Confining the equilibrium size of ¹A₁ in two electrons on charges 1/2, 1 and 1/2 (isosceles triangle with apex angle 90°)

Two electrons move in the continuum around fixed point charges: X(1) and X(3) are each a distance R from X(2), at an angle of 90°. In atomic units Ĥ = h₁ + h₂ + 1/r₁₂ + C/R, with h = −∇²/2 − (1/2)/r_X(1) − 1/r_X(2) − (1/2)/r_X(3). Here C/R is the centres' exact repulsion, so C is 2·(1/2)/1 + (1/4)/1.414 ≈ 1.177. The point group is C2v, with X(1) at (0, 0.71, −0.35)R, X(2) at (0, 0, 0.35)R and X(3) at (0, −0.71, −0.35)R. E(R) is the lowest level in ¹A₁ (totally symmetric). Where is its minimum, with the shape held fixed?

Bounds are rounded outwards (lower ones down, upper ones up), C is rounded down in the bound for small R, and each chord's constant term comes from its rounded slope. Gaps and percentages come from the printed numbers, and the gaps are rounded up.

At each size, h is replaced by certified lower bounds on its levels, and 1/r₁₂ by the smaller (Q r₁₂ Q)⁻¹ on a set Q of orbital pairs. That is Bazley's lower bound on E, and it also gives a ρ below the next level. A normalized ψ of K correlated Gaussians gives the upper bound λ, with residual r = (Ĥ − λ)ψ. For a shift c that makes Ĥ + c positive, (Ĥ − E)(Ĥ − ρ)/(Ĥ + c) ≥ 0. This weighted form of Temple's inequality puts E within the gap μ(ρ + c)/(ρ − λ) of λ, for a certified μ ≥ ⟨r|(Ĥ + c)⁻¹|r⟩, rounded up far enough to cover the rounding of λ. An uncertified scan with a small basis locates the well and guides the choice of sizes. At R = 1.62, where ρ = −0.544 and c = 3.094:

K | λ | weighted gap
8 | −0.8849 | 0.00760·2.55/0.3409 ≤ 0.0569
16 | −0.8878 | 0.00147·2.55/0.3438 ≤ 0.0110
32 | −0.88841 | 0.000254·2.55/0.34441 ≤ 0.00189
64 | −0.888509 | 2.46×10⁻⁵·2.55/0.344509 ≤ 0.000183
128 | −0.8885174 | 2.23×10⁻⁶·2.55/0.3445174 ≤ 0.0000166
256 | −0.88851814 | 3.18×10⁻⁷·2.55/0.34451814 ≤ 0.00000236

The well's lowest upper bound is U = −0.88851814, at R = 1.62. Other sizes, each with its own c, can do with fewer Gaussians where they lie well above that:

R | Bazley | ρ | K | λ | weighted gap | best lower bound L | seconds
0.5 | −0.0963 | 0.512 | 8 | −0.0618 | 0.00893·4.759/0.5738 ≤ 0.0741 | −0.0963 | 5.6
1.1 | −0.8498 | −0.404 | 32 | −0.82980 | 0.000215·2.947/0.42580 ≤ 0.00149 | −0.83129 | 5.3
1.45 | −0.9014 | −0.513 | 64 | −0.884355 | 2.23×10⁻⁵·2.656/0.371355 ≤ 0.000160 | −0.884515 | 8.3
1.565 | −0.9078 | −0.536 | 128 | −0.8881083 | 2.36×10⁻⁶·2.573/0.3521083 ≤ 0.0000173 | −0.8881256 | 16
1.605 | −0.9078 | −0.541 | 256 | −0.88848200 | 3.17×10⁻⁷·2.546/0.34748200 ≤ 0.00000233 | −0.88848433 | 48
1.616 | −0.9078 | −0.543 | 256 | −0.88851375 | 3.11×10⁻⁷·2.549/0.34551375 ≤ 0.00000230 | −0.88851605 | 50
1.62 | −0.9078 | −0.544 | 256 | −0.88851814 | 3.18×10⁻⁷·2.55/0.34451814 ≤ 0.00000236 | −0.88852050 | 49
1.629 | −0.9077 | −0.545 | 256 | −0.88851438 | 3.28×10⁻⁷·2.533/0.34351438 ≤ 0.00000242 | −0.88851680 | 54
1.639 | −0.9075 | −0.547 | 256 | −0.88848859 | 3.23×10⁻⁷·2.536/0.34148859 ≤ 0.00000240 | −0.88849099 | 51
1.675 | −0.9068 | −0.554 | 128 | −0.8882166 | 2.48×10⁻⁶·2.524/0.3342166 ≤ 0.0000188 | −0.8882354 | 18
1.8 | −0.9029 | −0.566 | 64 | −0.885436 | 2.38×10⁻⁵·2.481/0.319436 ≤ 0.000185 | −0.885621 | 9.3
2.2 | −0.8804 | −0.591 | 32 | −0.86528 | 0.000240·2.375/0.27428 ≤ 0.00208 | −0.86736 | 6.5
3.7 | −0.7834 | −0.606 | 16 | −0.7716 | 0.00178·2.276/0.1656 ≤ 0.0245 | −0.7834 | 5.8
8 | −0.6625 | −0.628 | 8 | −0.6532 | 0.00782·2.365/0.0252 ≤ 0.7340 | −0.6625 | 4.9

Scaling lengths by R turns R²Ĥ into a kinetic energy plus R times a fixed potential, so R²E is concave and lies above its chords. Between sizes a and b, R²(E − U) is therefore at least its own chord less |U|(R − a)(b − R). Give each size with L > U the reach w = R√((L − U)/|U|), rounded down. By Cauchy–Schwarz, E stays above U between two sizes whose reaches add up to more than the step between them:

R | L − U | w | w + next w, against the step
0.5 | 0.79221814 | 0.472 | 0.751 > 0.6
1.1 | 0.05722814 | 0.279 | 0.3763 > 0.35
1.45 | 0.00400314 | 0.0973 | 0.1301 > 0.115
1.565 | 0.00039254 | 0.0328 | 0.0427 > 0.04
1.605 | 0.00003381 | 0.0099 | 0.01237 > 0.011
1.616 | 0.00000209 | 0.00247 | —
1.62 | −0.00000236 | no reach | —
1.629 | 0.00000134 | 0.002 | 0.01106 > 0.01
1.639 | 0.00002715 | 0.00906 | 0.03886 > 0.036
1.675 | 0.00028274 | 0.0298 | 0.1318 > 0.125
1.8 | 0.00289714 | 0.102 | 0.441 > 0.4
2.2 | 0.02115814 | 0.339 | 1.609 > 1.5
3.7 | 0.10511814 | 1.27 | 5.3 > 4.3
8 | 0.22601814 | 4.03 | —

For small R, uniting the centres and dropping the electrons' repulsion (1s², charge 2) gives E ≥ −4 + 1.1767/R, which is at least −0.08 up to R = 0.3. Its reach there is 0.286, and 0.758 > 0.2 joins it to R = 0.5. Over R ≤ 8, then, E is lowest between R = 1.616 and 1.629 (±0.40%), which proves a local minimum. The chords there, rounded down to R²E ≥ 2.33078209 − 2.87815759R and 2.34302051 − 2.88571217R, keep E above −0.8885206 and −0.8885256, so that minimum is in [−0.8885256, −0.88851814]. Reaching R = 8 from there costs at least 0.22601814. The minimum is between 0.26351814 and 0.2635256 below separated centres with one 1s electron on a charge 1 and one 1s electron on a charge 1/2 (−1/2 − 1/8 = −0.625), a depth known to ±0.0014%. Other ways of breaking up, or of changing shape, may lie lower. Bazley's bounds alone first exceed U at R = 1.1 and 2.2, going outwards.